The vertical singlet–triplet gap of CSe, by partitioning

CSe has a bond of 1.68 Å, with z pointing from C to Se. Ĥ is the Coulomb Hamiltonian of 10 electrons (30 more are frozen) in 8 orbitals: 8σ² 9σ² 10σ² 4π⁴ of Hartree–Fock (RHF) in cc-pVTZ, and the 3 virtual combinations closest to the STO-3G space. Its rounded integrals define a finite-basis problem, not the continuum one. Energies are in mEh, with totals counted from E(RHF) = −2437.669 Eh. The Fock levels are 8σ −1037 (60% on Se), 9σ −678 (59% on Se), 10σ −451 (71% on C), 4π −423 (74% on Se), 5π 126 (74% on C) and 11σ 458 (52% on Se). Percentages are uncertified weights of orbitals on atoms and, below, of vectors in excitations i → a of the RHF determinant (only the largest are listed). The active orbitals are then relaxed to minimize the mean energy of the two states below (CASSCF), and keep their names.

Bound G = E(triplet) − E(singlet) between the lowest states of each spin in these orbitals (labels in C₂v), from growing sets of perturbatively selected configurations. Bounds are rounded outwards. Widths are taken from the printed bounds; other table entries, intermediate steps and diagnostics use unrounded values.

As an exception, the bounds on G come from the printed bounds on the two energies. The Ritz bound U is rounded up.

Each set starts from the heaviest configuration in its spin's lowest state, as found by an untimed diagonalization. The kept configurations give a Ritz bound U, with residual r. Replacing Ĥ's block among the others by anything smaller gives a lower bound, as a small Schur complement. Two choices are a flat floor q, and a scaled diagonal U + κ(D − U), with D each configuration's mean energy. The best q and κ are found from that whole block, and proved by Cholesky factorizations. For small r, the scaled bound is usually about U − e₂/κ, where e₂ = Σr²/(D − U) is the second-order correction.

The singlet (328 ¹A₁ states) starts from RHF's occupations. Its largest second-order terms are 70.5 (4π² → 5π²), 41.7 (10σ 4π → 5π 11σ) and 10.7 (8σ 4π → 5π 11σ). With a residual norm of 361.63 and q = 103, the flat bound is 53.52 − √(49.48² + 361.63²) ≈ −311.5.
kept | ms | U | ‖r‖ | q | flat bound | e₂ | κ | scaled bound | state that limits κ
1 | 31 | 4.1 | 362 | 103 | −311.5 | 163 | 0.24 | −268.3 | 83% 4π → 5π
5 | 21 | −35.3 | 275 | 106 | −271.1 | 74.8 | 0.31 | −197.9 | 81% 4π → 5π
12 | 19 | −64.2 | 234 | 212 | −258.3 | 41.3 | 0.46 | −167.4 | 58% 4π → 5π
33 | 21 | −88.9 | 149 | 399 | −155.9 | 15.0 | 0.58 | −119.4 | 23% 4π² → 5π²
75 | 26 | −100.1 | 89.9 | 563 | −114.8 | 4.23 | 0.61 | −108.0 | 27% 9σ² 4π² → 5π⁴
149 | 42 | −103.2 | 50.8 | 854 | −106.5 | 1.12 | 0.72 | −105.0 | 28% 9σ² 4π⁴ → 5π⁴ 11σ²
With 75 kept, the scaled bound is 3.6 under the uncertified −104.413, and the flat one 10. Plain U − e₂ is no bound: with 33 kept it gives −103.9, above that −104.413.

The triplet (384 ³B₁ states) starts from 10σ → 5π. Its largest second-order terms are 36.6 (10σ 4π² → 5π³), 20.8 (9σ 4π → 5π²) and 15.6 (10σ² 4π → 5π² 11σ). With a residual norm of 312.91 and q = 162, the flat bound is 134.07 − √(27.93² + 312.91²) ≈ −180.1.
kept | ms | U | ‖r‖ | q | flat bound | e₂ | κ | scaled bound | state that limits κ
1 | 31 | 106.2 | 313 | 162 | −180.1 | 129 | 0.15 | −148.6 | 62% 10σ 4π → 5π²
5 | 29 | 80.3 | 269 | 181 | −156.1 | 79.1 | 0.27 | −92.7 | 73% 10σ 4π → 5π²
15 | 30 | 44.9 | 226 | 249 | −168.1 | 41.1 | 0.44 | −50.3 | 59% 10σ 4π → 5π²
37 | 30 | 31.0 | 184 | 252 | −166.6 | 25.1 | 0.46 | −37.7 | 58% 10σ 4π → 5π²
84 | 38 | 12.3 | 102 | 290 | −96.6 | 5.76 | 0.58 | 1.4 | 34% 10σ 4π → 5π²
173 | 58 | 7.5 | 53.4 | 380 | −47.0 | 1.32 | 0.64 | 5.1 | 35% 4π → 11σ
With 84 kept, the scaled bound is 4.7 under the uncertified 6.052, and the flat one 100. Plain U − e₂ is no bound: with 84 kept it gives 6.54, above that 6.052. Ignoring the signs outside the kept 84, as Gershgorin's discs do, would cut κ from 0.58 to −0.26.

Factorizations show that no other symmetry of either spin in this space falls below its bound. Row by row, with the better lower bound, G lies in [−152.7, 374.5], [−57.4, 278.2], [13.9, 212.3], [51.2, 150.4], [101.5, 120.3] and [108.3, 112.5]. The last is [2.94, 3.07] eV, with a width of 3.8% of the uncertified |G| = 110.5 mEh. In this space the singlet is lower, as row 3 is the first to show.

Varying C–Se, with new orbitals and about 45% kept:
C–Se | singlet | energy | triplet | energy | G
1.50 Å | ¹A₁, 92% RHF's occupations | [−61.93, −60.97] | ³B₁, 88% 10σ → 5π | [58.1, 59.6] | [119.07, 121.53]
1.68 Å | ¹A₁, 89% RHF's occupations | [−105.0, −103.2] | ³B₁, 82% 10σ → 5π | [5.1, 7.5] | [108.3, 112.5]
2.00 Å | ¹A₁, 79% RHF's occupations | [−68.9, −65.7] | ³A₁, 86% 4π → 5π | [15.0, 17.1] | [80.7, 86.0]
2.30 Å | ¹A₁, 55% RHF's occupations | [−154.2, −4.3] | ³A₁, 69% 4π → 5π | [30.4, 40.9] | [34.7, 195.1]
2.70 Å | ¹A₁, 40% 10σ 4π → 11σ 5π | [2.1, 54.7] | ³A₁, 43% 10σ 4π → 11σ 5π | [21.9, 73.8] | [−32.8, 71.7]

So G falls at each step up to 2.00 Å.